Limits on short-range order in an alloy on the fcc lattice

The infinite fcc lattice consists of the integer points (x, y, z) with x + y + z even, with metric R² = x² + y² + z². A fraction θ of the sites hold solute atoms (n = 1), and the rest host atoms (n = 0). Each symmetry class of pairs has a mean P = ⟨nᵢnⱼ⟩ and a Warren–Cowley parameter α = (P − θ²)/(θ − θ²).

class | R² | example | pairs per site
1 | 2 | (0,0,0) to (1,1,0) | 6
3 | 6 | (0,0,0) to (2,1,1) | 12
4 | 8 | (0,0,0) to (2,2,0) | 6
5 | 10 | (0,0,0) to (3,1,0) | 12

Bound α₅ from both sides, over all arrangements with (θ, α₁, α₃, α₄) = (1/6, 0.8, 0.6, 0.6), (1/2, −0.3, 0, 0.2), (1/2, −0.2, −0.2, 0.3) or (1/6, −0.15, −0.2, 0.35).

An inequality that holds in every state of a small cluster can be averaged over all the cluster's symmetry images. That makes it a linear constraint on the moments (θ, P₁, P₃, P₄, P₅) in any configuration, periodic or not. Below, a, b, c, … are the values on a cluster's sites, in order, and brackets give the classes of their pairs. Coexisting domains of periodic structures attain any weighted mean of their moments.

For (1/6, 0.8, 0.6, 0.6), P = (1 + 5α)/36.
Trivially P₁ ≥ 0, so α₁ ≥ −1/5. Let I be the pure host, with moments (0, 0, 0, 0, 0). Let II be solute atoms only at (0,0,0), (0,2,0), (0,0,2), with periods (2,2,2), (2,−2,2), (−2,2,2) (16-site cell, space group Im-3m), with moments (3/16, 0, 0, 1/8, 0). The mixture (1/9) I + (8/9) II attains it.
On the pair a (0,0,0), b (1,1,0) [in class 1], L₁ = ⟨a(1−b)⟩ = θ − P₁ ≥ 0.
P₁ = θ − L₁ ≤ 1/6, so α₁ ≤ 1. Let III be the pure solute, with moments (1, 1, 1, 1, 1). The mixture (5/6) I + (1/6) III attains it.

Now fix α₁ = 0.8, so that P₁ = 5/36.
On the triangle a (0,0,0), b (1,1,0), c (−1,0,1) [ab, ac in class 1; bc in 3], the integer N = b+c−a has ⟨N⟩ = θ and ⟨N²⟩ = 3θ − 4P₁ + 2P₃, so N(N−1) ≥ 0 gives L₂ = θ − 2P₁ + P₃ ≥ 0.
P₃ = 2P₁ + L₂ − θ ≥ 1/9, so α₃ ≥ 3/5. Let IV be solute atoms only where z ≡ 0, 1 mod 4 (4-site cell, space group P4/nmm), with moments (1/2, 1/3, 1/6, 1/6, 1/3). The mixture (3/4) I + (1/6) IV + (1/12) III attains it.
On (2,0,0), (1,1,0), (0,−1,1) [ab in 1; ac, bc in 3], (a+b−c)(a+b−c−1) ≥ 0 gives L₃ = θ + P₁ − 2P₃ ≥ 0.
P₃ = (θ + P₁ − L₃)/2 ≤ 11/72, so α₃ ≤ 9/10. Let V be solute atoms only where 2x + z ≡ 0, 1 mod 4 (4-site cell, chalcopyrite-like order), with moments (1/2, 1/6, 1/3, 1/6, 1/6). The mixture (19/24) I + (1/12) V + (1/8) III attains it.

Now fix α₃ = 0.6, so that P₁ = 5/36 and P₃ = 1/9.
On (0,0,0), (1,1,0), (2,2,0) [ab, bc in 1; ac in 4], (a−b+c)(a−b+c−1) ≥ 0 gives L₄ = θ − 2P₁ + P₄ ≥ 0.
P₄ = 2P₁ + L₄ − θ ≥ 1/9, so α₄ ≥ 3/5. The mixture (3/4) I + (1/6) IV + (1/12) III attains it.
On a (0,1,−1), b (0,0,0), c (1,1,0), d (2,2,0), e (1,0,1) [ab, ac, bc, be, cd, ce in 1; ad, ae, de in 3; bd in 4], N = a−b−c+d+e has ⟨N⟩ = θ and ⟨N²⟩ = 5θ − 8P₁ + 6P₃ − 2P₄, so N(N−1) ≥ 0 gives L₅ = 2θ − 4P₁ + 3P₃ − P₄ ≥ 0.
P₄ = 2θ − 4P₁ + 3P₃ − L₅ ≤ 1/9, so α₄ ≤ 3/5. The mixture (3/4) I + (1/6) IV + (1/12) III attains it.

Now fix α₄ = 0.6, so that P₁ = 5/36, P₃ = 1/9 and P₄ = 1/9.
On (0,0,0), (3,1,0), (1,0,1) [ac in 1; bc in 3; ab in 5], (a+b−c)(a+b−c−1) ≥ 0 gives L₆ = θ − P₁ − P₃ + P₅ ≥ 0.
P₅ = P₁ + P₃ + L₆ − θ ≥ 1/12, so α₅ ≥ 2/5. Let VI be solute atoms only where x + y − z ≡ 0, 2 mod 8 (4-site cell, space group R-3m), with moments (1/2, 3/8, 1/4, 1/4, 1/8). The mixture (13/18) I + (2/9) VI + (1/18) III attains it.
On (0,0,0), (3,1,0), (1,3,0) [bc in 4; ab, ac in 5], (b+c−a)(b+c−a−1) ≥ 0 gives L₇ = θ + P₄ − 2P₅ ≥ 0.
P₅ = (θ + P₄ − L₇)/2 ≤ 5/36, so α₅ ≤ 4/5. The mixture (3/4) I + (1/6) IV + (1/12) III attains it. These bounds on α₅ span 33% of a lone pair's range, −1/5 to 1. They rule out α₅ = 0.

For (1/2, −0.3, 0, 0.2), P = (1 + α)/4, so P₁ = 7/40, P₃ = 1/4 and P₄ = 3/10.
On a (1,0,−1), b (0,1,−1), c (1,−1,0), d (2,0,0), e (−1,1,0), f (0,2,0), g (0,−1,1), k (−1,0,1), l (2,1,1), m (1,2,1), o (0,0,2), p (1,1,2) [ab, ac, ad, be, bf, cd, cg, dl, ef, ek, fm, gk, go, ko, lm, lp, mp, op in 1; ae, af, ag, al, bc, bd, bk, bm, ck, cl, co, dg, dm, dp, eg, em, eo, fk, fl, fp, gp, kp, lo, mo in 3; ak, am, bg, bl, ce, cp, df, do, ep, fo, gl, km in 4; ao, ap, bo, bp, cf, cm, de, dk, el, fg, gm, kl in 5], N = a+b+c+d+e+f+g+k+l+m+o+p has ⟨N⟩ = 12θ and ⟨N²⟩ = 12θ + 36P₁ + 48P₃ + 24P₄ + 24P₅, so (N−5)(N−6) ≥ 0 gives L₈ = 5 − 20θ + 6P₁ + 8P₃ + 4P₄ + 4P₅ ≥ 0.
P₅ = (20θ + L₈ − 5 − 6P₁ − 8P₃ − 4P₄)/4 ≥ 3/16, so α₅ ≥ −1/4. Let VII be solute atoms only where y ≡ 0 mod 2 (2-site cell, L1₀ order), with moments (1/2, 1/6, 1/6, 1/2, 1/6). Let VIII be solute atoms only where 3x + z ≡ 0, 1, 3 mod 6 (6-site cell, space group Amm2), with moments (1/2, 2/9, 1/6, 5/18, 11/36). The mixture (7/20) VII + (1/2) V + (3/20) VIII attains it.
On a cluster of 10 sites, optimized weights (not listed), checked on all 2¹⁰ states, give L₉ = 6 − 19θ + 20P₁ + 2P₃ + P₄ − 4P₅ ≥ 0.
P₅ = (6 − 19θ + 20P₁ + 2P₃ + P₄ − L₉)/4 ≤ 1/5, so α₅ ≤ −1/5. Let IX be solute atoms only where 5y + 3z ≡ 0, 1, 2, 6, 7, 10, 11 mod 15 (15-site cell, space group C2/m), with moments (7/15, 1/6, 7/45, 13/45, 11/45). Let X be host atoms only where 5y + 3z ≡ 0, 1, 2, 6, 7, 10, 11 mod 15 (15-site cell, space group C2/m), with moments (8/15, 7/30, 2/9, 16/45, 14/45). The mixture (1/8) IX + (17/60) VII + (7/15) V + (1/8) X only reaches −2/9. These bounds on α₅ span 2.5% of a lone pair's range, −1 to 1. They rule out α₅ = 0.

For (1/2, −0.2, −0.2, 0.3), P = (1 + α)/4, so P₁ = 1/5, P₃ = 1/5 and P₄ = 13/40.
P₅ = (20θ + L₈ − 5 − 6P₁ − 8P₃ − 4P₄)/4 ≥ 9/40, so α₅ ≥ −1/10. Let XI be solute atoms only where 3y + 2z ≡ 0, 1, 2, 3, 4, 5 mod 12 (12-site cell, space group C2/m), with moments (1/2, 5/18, 2/9, 1/6, 2/9). The mixture (7/20) VII + (13/80) V + (3/8) VIII + (9/80) XI attains it.
On a (1,0,−1), b (0,1,−1), c (1,−1,0), d (0,0,0), e (2,0,0), f (−1,1,0), g (1,1,0), k (0,2,0), l (0,−1,1), m (−1,0,1), o (1,0,1), p (2,1,1), r (1,2,1), s (0,0,2), t (1,1,2), add these lines, whose means follow the arrows:
  f + k + m + r + s + t − 4(a + b + c + e + l + p) − 5(d + g + o) → −33θ
  4(ab + cl + ep) + 2(ad + ag + bd + bf + bg + bk + cd + co + dl + eg + eo + gp + lm + lo + ls + op + pr + pt) + df + dg + dm + do + fk + fm + gk + go + gr + kr + ms + os + ot + rt + st → 63P₁
  2(af + ak + cm + cs + er + et) − (dr + dt + fo + fr + fs + gm + gs + km + ko + kt + mt + rs) → 0, in class 3
  −2(ft + ks + mr) → −6P₄
  −2(as + at + bs + bt + ck + cr + ef + em + fp + kl + lr + mp) → −24P₅
Over 2¹⁵ states the least sum is −13, so L₁₀ = 13 − 33θ + 63P₁ − 6P₄ − 24P₅ ≥ 0.
P₅ = (13 − 33θ + 63P₁ − 6P₄ − L₁₀)/24 ≤ 143/480, so α₅ ≤ 23/120. Let XII be solute atoms only where 3x + 2y − z ≡ 0, 1, 2, 3 mod 8 (8-site cell, space group C2/c), with moments (1/2, 5/24, 7/24, 1/4, 7/24). Let XIII be solute atoms only at (0,0,−2), (2,0,−2), (0,2,−2), (0,0,0), (2,0,0), (1,1,0), (0,2,0), (2,1,1), (1,2,1), (1,0,3), (0,1,3), (2,1,3), (1,2,3), (1,0,5), (0,1,5), (0,0,6), with periods (2,2,0), (−1,3,0), (1,1,8) (32-site cell, space group Fmmm), with moments (1/2, 7/32, 1/6, 5/16, 31/96). The mixture (17/48) IX + (83/1080) VII + (19/135) XII + (2/27) XIII + (17/48) X only reaches 53/540. These bounds on α₅ span 15% of a lone pair's range, −1 to 1.

For (1/6, −0.15, −0.2, 0.35), P = (1 + 5α)/36, so P₁ = 1/144, P₃ = 0 and P₄ = 11/144.
Trivially P₅ ≥ 0, so α₅ ≥ −1/5. Let XIV be solute atoms only where 4x + z ≡ 0 mod 8 (8-site cell, space group I4/mmm), with moments (1/8, 0, 0, 1/24, 0). Let XV be solute atoms only where 3x + z ≡ 0 mod 6 (6-site cell, space group Cmmm), with moments (1/6, 0, 0, 1/18, 1/36). Let XVI be solute atoms only where 3y + 2z ≡ 0, 2 mod 12 (12-site cell, space group Imma), with moments (1/6, 1/36, 0, 1/36, 1/72). The mixture (2/9) XIV + (1/12) XV + (1/4) XVI + (4/9) II only reaches −19/120.
On a (1,0,−1), b (0,1,−1), c (2,1,−1), d (1,−1,0), e (0,0,0), f (2,0,0), g (0,2,0), k (2,2,0), l (0,−1,1), m (2,−1,1), o (0,1,1), p (2,1,1), r (1,2,1), s (0,0,2), t (2,0,2), u (1,1,2), add:
  a + b + c + d + g + k + l + m + r + s + t + u → 12θ
  2(ab + ac + ad + ae + af + de + df + dl + dm + gr + kr + or + ou + pr + pu + ru + su + tu) + be + cf + el + fm + go + kp + os + pt → 44P₁
  al + am + bd + bf + cd + ce + em + fl + gp + gu + ko + ku + ot + ps + rs + rt − (ao + ap + do + dp + er + eu + fr + fu) → 8P₃
  −(bp + co + ek + et + fg + fs + lp + mo) − 2(ar + du) → −12P₄
  −2(as + at + au + bs + bu + ct + cu + dg + dk + dr + gl + km + lr + mr) → −28P₅
  2(ef + op) + bc + gk + lm + st − (bo + cp + eg + es + fk + ft + lo + mp) → 0, in a further class 2, with R² = 4
Over 2¹⁶ states the least sum is 0, so L₁₁ = 3θ + 11P₁ + 2P₃ − 3P₄ − 7P₅ ≥ 0.
P₅ = (3θ + 11P₁ + 2P₃ − 3P₄ − L₁₁)/7 ≤ 25/504, so α₅ ≤ 11/70. Let XVII be solute atoms only at (0,0,0), with periods (2,0,0), (1,3,0), (1,0,3) (9-site cell, space group I4/mmm), with moments (1/9, 0, 0, 0, 1/27). Let XVIII be solute atoms only where 3x + 9y − z ≡ 0, 6 mod 24 (12-site cell, space group P-1), with moments (1/6, 1/72, 0, 1/36, 5/72). Let XIX be solute atoms only at (0,0,0), with periods (2,0,0), (0,2,0), (0,0,2) (4-site cell, L1₂ order), with moments (1/4, 0, 0, 1/4, 0). The mixture (1/16) I + (3/16) XVII + (1/2) XVIII + (1/4) XIX only reaches 1/10. These bounds on α₅ span 30% of a lone pair's range, −1/5 to 1.

The searches whose results were kept took 3 s.